A quantum dot of 24 unit cubes in three layers

Layer 1:
· A · ·
B C D E
F G H I

Layer 2:
· J K L
M N O P
Q R S T

Layer 3:
· U · ·
V W · ·
· X · ·

Layers are stacked along z, with x to the right and y up the page. Bound the lowest eigenvalue λ of the continuum −∇² in the union of A to X, with ψ = 0 on its surface. Where is the coarse lower bound's slack?

Bounds are rounded outwards (lower ones down, upper ones up). Gaps come from the printed bounds.

Enlarging the dot lowers λ, so the enclosing 4×3×3 box gives λ ≥ π²(1/16 + 1/9 + 1/9) ≥ 2.810. The ball of the same volume 24, with a radius just under 1.7895, lies lower too (Faber–Krahn), so λ ≥ π²/1.7895² ≥ 3.082. Along a wall-to-wall chord of length ℓ, the kinetic energy is at least π²/ℓ² per unit probability. Summed over the axis-parallel chords through a point, 1/ℓ² is 1/16 + 1/9 + 1/9 = 41/144 in C, G, N and R; 1/9 + 1/9 + 1/9 = 1/3 in J; 1/16 + 1/9 + 1/4 = 61/144 in B, M, O, P, S and T; 1/9 + 1/9 + 1/4 = 17/36 in W; 1/16 + 1/4 + 1/4 = 9/16 in D, E, F, H, I and Q; 1/9 + 1/9 + 1 = 11/9 in A, K, L, U and X; and no less in V. So λ ≥ 41π²/144 ≥ 2.810.

A plane section, which costs at least its own lowest level (certified separately), can replace two of the chords. Each cube then pays for its section and for the chord normal to it.

normal | sections and their lower bounds | a cheapest cube | λ ≥
x | ACGJNRUWX 2.19; BFMQV, DHKOS, EILPT 4.69 | C: 2.19 + π²/16 | 2.80
y | BCDEMNOPVW 2.53; FGHIQRSTX 2.88; AJKLU 8.00 | C: 2.53 + π²/9 | 3.62
z | JKLMNOPQRST 1.94; ABCDEFGHI 2.88; UVWX 8.10 | J: 1.94 + π²/9 | 3.03

The inscribed 4×2×2 box BCDEFGHIMNOPQRST gives λ ≤ 9π²/16 ≤ 5.552. A better trial state mixes the normalized ground states of four boxes, each extended by zero: u₁ on BCDEFGHIMNOPQRST (4×2×2, level 5.552), u₂ on ACGJNRUWX (1×3×3, level 12.07), u₃ on JKLNOPRST (3×3×1, level 12.07) and u₄ on BCMNVW (2×1×3, level 13.44). Where they overlap, (∫uᵢuⱼ, ∫∇uᵢ·∇uⱼ) is (0.380, 1.07) for u₁u₂; (0.433, 1.82) for u₁u₃; (0.291, 1.23) for u₁u₄; (0.256, 0.844) for u₂u₃; (0.429, 2.01) for u₂u₄; (0.0956, −0.123) for u₃u₄. These are rounded to the safe side, and ψ = 10u₁ + 2u₂ + u₃ + u₄ has ∫ψ² ≥ 138.6112 and ∫|∇ψ|² ≤ 743.96, so λ ≤ 5.368.

Hersch's method gives each shared face its own number p, and adds p∫ψ² over that face to the energy on one side and −p∫ψ² on the other, which changes nothing in total. Each cube then separates into intervals with these Robin coefficients at their ends (∞ at walls), and λ is at least the lowest cube's level. The table gives each interval's two coefficients and its ground state, with rounded constants and coordinates measured within the cube, and adds up the exact levels, each rounded down.

cube | x ends: ground state | y | z | level ≥
A | (∞, ∞): sin(πx) | (−2.3, ∞): sinh(2.25(1−y)) | (∞, −1): z | 9.86 − 5.06 = 4.80
B | (∞, −1): x | (0.2, ∞): sin(1.69(1−y)) | (∞, −0.3): sin(1.35z) | 2.85 + 1.82 = 4.67
C | (1, 0.4): cos(1.09x − 0.74) | (0.2, 2.3): sin(1.24(1−y) + 0.49) | (∞, −0.3): sin(1.35z) | 1.19 + 1.53 + 1.82 = 4.54
D | (−0.4, 1): sin(0.408(1−x) + 0.39) | (0.3, ∞): sin(1.74(1−y)) | (∞, −0.5): sin(1.17z) | 0.16 + 3.03 + 1.35 = 4.54
E | (−1, ∞): (1−x) | (0.1, ∞): sin(1.63(1−y)) | (∞, −0.3): sin(1.35z) | 2.66 + 1.82 = 4.48
F | (∞, −0.7): sin(0.921x) | (∞, −0.2): sin(1.43y) | (∞, −0.4): sin(1.26z) | 0.84 + 2.05 + 1.59 = 4.48
G | (0.7, 0.1): cos(0.825x − 0.70) | (∞, −0.2): sin(1.43y) | (∞, −0.3): sin(1.35z) | 0.67 + 2.05 + 1.82 = 4.54
H | (−0.1, 1.1): cos(0.812x + 0.12) | (∞, −0.3): sin(1.35y) | (∞, −0.2): sin(1.43z) | 0.65 + 1.82 + 2.05 = 4.52
I | (−1.1, ∞): sinh(0.553(1−x)) | (∞, −0.1): sin(1.50y) | (∞, 0.1): sin(1.63z) | −0.31 + 2.26 + 2.66 = 4.61
J | (∞, 1.4): sin(2.15x) | (−1.6, ∞): sinh(1.43(1−y)) | (1, 1.8): cos(1.48z − 0.59) | 4.61 − 2.04 + 2.18 = 4.75
K | (−1.4, 0.9): cosh(1.44(1−x) + 0.74) | (−1.9, ∞): sinh(1.80(1−y)) | (∞, ∞): sin(πz) | −2.07 − 3.24 + 9.86 = 4.55
L | (−0.9, ∞): sin(0.542(1−x)) | (−2.4, ∞): sinh(2.36(1−y)) | (∞, ∞): sin(πz) | 0.29 − 5.56 + 9.86 = 4.59
M | (∞, −1.1): sinh(0.553x) | (0.6, ∞): sin(1.88(1−y)) | (0.3, 1.6): cos(1.18z − 0.25) | −0.31 + 3.53 + 1.39 = 4.61
N | (1.1, 0.7): cos(1.24x − 0.73) | (0.4, 1.6): cos(1.23y − 0.31) | (0.3, 1.7): cos(1.20z − 0.24) | 1.53 + 1.51 + 1.44 = 4.48
O | (−0.7, 1): sinh(0.604(1−x) + 0.70) | (0.3, 1.9): sin(1.23(1−y) + 0.58) | (0.5, ∞): sin(1.84(1−z)) | −0.37 + 1.52 + 3.37 = 4.52
P | (−1, ∞): (1−x) | (0.2, 2.4): sin(1.25(1−y) + 0.48) | (0.3, ∞): sin(1.74(1−z)) | 1.56 + 3.03 = 4.59
Q | (∞, −0.9): sin(0.542x) | (∞, −0.6): sin(1.05y) | (0.4, ∞): sin(1.79(1−z)) | 0.29 + 1.10 + 3.20 = 4.59
R | (0.9, 0.5): cos(1.11x − 0.68) | (∞, −0.4): sin(1.26y) | (0.3, 2.4): sin(1.30(1−z) + 0.50) | 1.22 + 1.59 + 1.69 = 4.50
S | (−0.5, 0.9): sinh(0.210(1−x) + 0.24) | (∞, −0.3): sin(1.35y) | (0.2, ∞): sin(1.69(1−z)) | −0.05 + 1.82 + 2.85 = 4.62
T | (−0.9, ∞): sin(0.542(1−x)) | (∞, −0.2): sin(1.43y) | (−0.1, ∞): sin(1.50(1−z)) | 0.29 + 2.05 + 2.26 = 4.60
U | (∞, ∞): sin(πx) | (−1.7, ∞): sinh(1.55(1−y)) | (−1.8, ∞): sinh(1.68(1−z)) | 9.86 − 2.42 − 2.82 = 4.62
V | (∞, −1.9): sinh(1.80x) | (∞, ∞): sin(πy) | (−1.6, ∞): sinh(1.43(1−z)) | −3.24 + 9.86 − 2.04 = 4.58
W | (1.9, ∞): sin(2.27(1−x)) | (0.9, 1.7): cos(1.43y − 0.56) | (−1.7, ∞): sinh(1.55(1−z)) | 5.14 + 2.05 − 2.42 = 4.77
X | (∞, ∞): sin(πx) | (∞, −0.9): sin(0.542y) | (−2.4, ∞): sinh(2.36(1−z)) | 9.86 + 0.29 − 5.56 = 4.59

Hence λ ≥ 4.48, set by E, F and N, which beats the planes' 3.62. Subdividing tightens this. Each row below uses the optimal p on its grid for the lower bound, and Rayleigh–Ritz with piecewise triquadratic functions for the upper one. Graded parts grow as 1:3:5 from both ends.

parts per side | numbers p | functions | lower | upper | gap/upper | time
1 | 42 | 91 | 4.56 | 4.97 | 8.2% | 10 ms
2 equal | 456 | 1095 | 4.66 | 4.91 | 5.1% | 50 ms
4 equal | 4128 | 10447 | 4.76 | 4.88 | 2.5% | 1.7 s
4 graded | 4128 | 10447 | 4.793 | 4.872 | 1.6% | 1.4 s
6 graded | 14472 | 37271 | 4.826 | 4.868 | 0.86% | 17 s

With undivided cubes, the best p makes all 24 levels equal, and their Lagrange multipliers act as probabilities. On the best trial state the 24 inequalities have a total slack of 4.868 − 4.56 ≈ 0.31. The shares, uncertified, are:

cube | multiplier | trial probability | slack
N | 21.7% | 19.5% | 29.7%
C | 10.9% | 11.6% | 11.2%
R | 10.8% | 11.4% | 11.1%
O | 10.2% | 10.1% | 14.4%
G | 6.4% | 7.9% | 0.1%
D | 6.7% | 7.2% | 3.4%
S | 5.7% | 6.8% | 1.3%
H | 5.1% | 5.9% | 0.3%
M | 4.3% | 3.8% | 6.1%
Q | 2.5% | 2.5% | 1.8%
B | 2.2% | 2.3% | 0.8%
F | 1.8% | 1.9% | 0.3%
P | 1.3% | 1.5% | 1.5%
J | 2.4% | 1.4% | 5.6%
W | 2.2% | 1.2% | 5.3%
E | 1.0% | 1.2% | 0.2%
T | 0.8% | 1.1% | <0.1%
I | 0.9% | 1.0% | 0.1%
K | 0.9% | 0.5% | 2.2%
A | 0.7% | 0.4% | 1.6%
X | 0.6% | 0.4% | 1.4%
V | 0.5% | 0.2% | 1.1%
the other two together | 0.4% | 0.2% | 0.5%